A quantum dot of eleven unit cubes in three layers

Layer 1:
· · · ·
· · · ·
· · · ·
A · · ·

Layer 2:
· · · ·
· B · C
D E · ·
F · · ·

Layer 3:
· · · G
· H I J
· K · ·
· · · ·

Layers are stacked along z, with x to the right and y up the page. Bound the lowest eigenvalue λ of the continuum −∇² in the union of A to K, with ψ = 0 on its surface. Is the seven-point finite-difference eigenvalue a bound here?

Bounds are rounded outwards (lower ones down, upper ones up). Gaps come from the printed bounds.

Enlarging the dot lowers λ, so the enclosing 4×4×3 box gives λ ≥ π²(1/16 + 1/16 + 1/9) ≥ 2.330. The ball of the same volume 11, with a radius just under 1.3797, lies lower too (Faber–Krahn), so λ ≥ π²/1.3797² ≥ 5.184. Along a wall-to-wall chord of length ℓ, the kinetic energy is at least π²/ℓ² per unit probability. Summed over the axis-parallel chords through a point, 1/ℓ² is 1/9 + 1/4 + 1/4 = 11/18 in H and J; 1/4 + 1/4 + 1/4 = 3/4 in E; 1/4 + 1/4 + 1 = 3/2 in B, D, F and K; 1/9 + 1 + 1 = 19/9 in I; 1/4 + 1 + 1 = 9/4 in A, C and G. So λ ≥ 11π²/18 ≥ 6.031.

A plane section, which costs at least its own lowest level (certified separately), can replace two of the chords. Each cube then pays for its section and for the chord normal to it.

normal | sections and their lower bounds | a cheapest cube | λ ≥
x | BEHK 4.93; ADF, CGJ 9.58; I 19.73 | H: 4.93 + π²/9 | 6.02
y | BCHIJ 8.98; DEK 9.58; AF 12.33; G 19.73 | B: 8.98 + π²/4 | 11.44
z | BDEF 8.58; GHIJK 8.98; A, C 19.73 | B: 8.58 + π²/4 | 11.04

The inscribed 1×2×2 box BEHK gives λ ≤ 3π²/2 ≤ 14.81. A better trial state mixes the normalized ground states of three boxes, each extended by zero: u₁ on BEHK (1×2×2, level 14.81), u₂ on HIJ (3×1×1, level 20.84) and u₃ on DE (2×1×1, level 22.21). Where they overlap, (∫uᵢuⱼ, ∫∇uᵢ·∇uⱼ) is (0.129, 0.779) for u₁u₂; (0.216, 1.61) for u₁u₃. These are rounded to the safe side, and ψ = 5u₁ + u₂ + u₃ has ∫ψ² ≥ 30.45 and ∫|∇ψ|² ≤ 437.19, so λ ≤ 14.36.

Hersch's method gives each shared face its own number p, and adds p∫ψ² over that face to the energy on one side and −p∫ψ² on the other, which changes nothing in total. Each cube then separates into intervals with these Robin coefficients at their ends (∞ at walls), and λ is at least the lowest cube's level. The table gives each interval's two coefficients and its ground state, with rounded constants and coordinates measured within the cube, and adds up the exact levels, each rounded down.

cube | x ends: ground state | y | z | level ≥
A | (∞, ∞): sin(πx) | (∞, ∞): sin(πy) | (∞, −2.7): sinh(2.67z) | 9.86 + 9.86 − 7.16 = 12.56
B | (∞, ∞): sin(πx) | (−0.7, ∞): sin(0.921(1−y)) | (∞, −0.4): sin(1.26z) | 9.86 + 0.84 + 1.59 = 12.29
C | (∞, ∞): sin(πx) | (∞, ∞): sin(πy) | (∞, −2.7): sinh(2.67z) | 9.86 + 9.86 − 7.16 = 12.56
D | (∞, −1.7): sinh(1.55x) | (1.9, ∞): sin(2.27(1−y)) | (∞, ∞): sin(πz) | −2.42 + 5.14 + 9.86 = 12.58
E | (1.7, ∞): sin(2.22(1−x)) | (∞, 0.7): sin(1.92y) | (∞, 0.7): sin(1.92z) | 4.94 + 3.68 + 3.68 = 12.30
F | (∞, ∞): sin(πx) | (∞, −1.9): sinh(1.80y) | (2.7, ∞): sin(2.41(1−z)) | 9.86 − 3.24 + 5.81 = 12.43
G | (∞, ∞): sin(πx) | (−2.7, ∞): sinh(2.67(1−y)) | (∞, ∞): sin(πz) | 9.86 − 7.16 + 9.86 = 12.56
H | (∞, 2.7): sin(2.41x) | (0.4, ∞): sin(1.79(1−y)) | (0.4, ∞): sin(1.79(1−z)) | 5.81 + 3.20 + 3.20 = 12.21
I | (−2.7, 0.7): cosh(2.71(1−x) + 0.26) | (∞, ∞): sin(πy) | (∞, ∞): sin(πz) | −7.37 + 9.86 + 9.86 = 12.35
J | (−0.7, ∞): sin(0.921(1−x)) | (∞, 2.7): sin(2.41y) | (2.7, ∞): sin(2.41(1−z)) | 0.84 + 5.81 + 5.81 = 12.46
K | (∞, ∞): sin(πx) | (∞, −0.4): sin(1.26y) | (−0.7, ∞): sin(0.921(1−z)) | 9.86 + 1.59 + 0.84 = 12.29

Hence λ ≥ 12.21, set by H, which beats the planes' 11.44. Subdividing tightens this. Each row below uses the optimal p on its grid for the lower bound, and Rayleigh–Ritz with piecewise triquadratic functions for the upper one. Graded parts grow as 1:3:5 from both ends.

parts per side | numbers p | functions | lower | upper | gap/upper | time
1 | 11 | 23 | 12.32 | 13.90 | 11% | 10 ms
2 equal | 176 | 399 | 12.79 | 13.66 | 6.4% | 50 ms
4 equal | 1760 | 4319 | 13.16 | 13.55 | 2.9% | 0.5 s
4 graded | 1760 | 4319 | 13.26 | 13.53 | 2.0% | 0.5 s
6 graded | 6336 | 15983 | 13.37 | 13.51 | 1.0% | 2.8 s

On a box, the seven-point Laplacian always underestimates λ. On this region it gives, in floating point:

spacing | inner points | eigenvalue | verdict
1/2 | 23 | 12.46 | too low
1/3 | 134 | 13.26 | too low
1/4 | 399 | 13.47 | inside the enclosure
1/6 | 1655 | 13.56 | too high
1/8 | 4319 | 13.57 | too high

It errs on both sides, so it is no bound of either kind.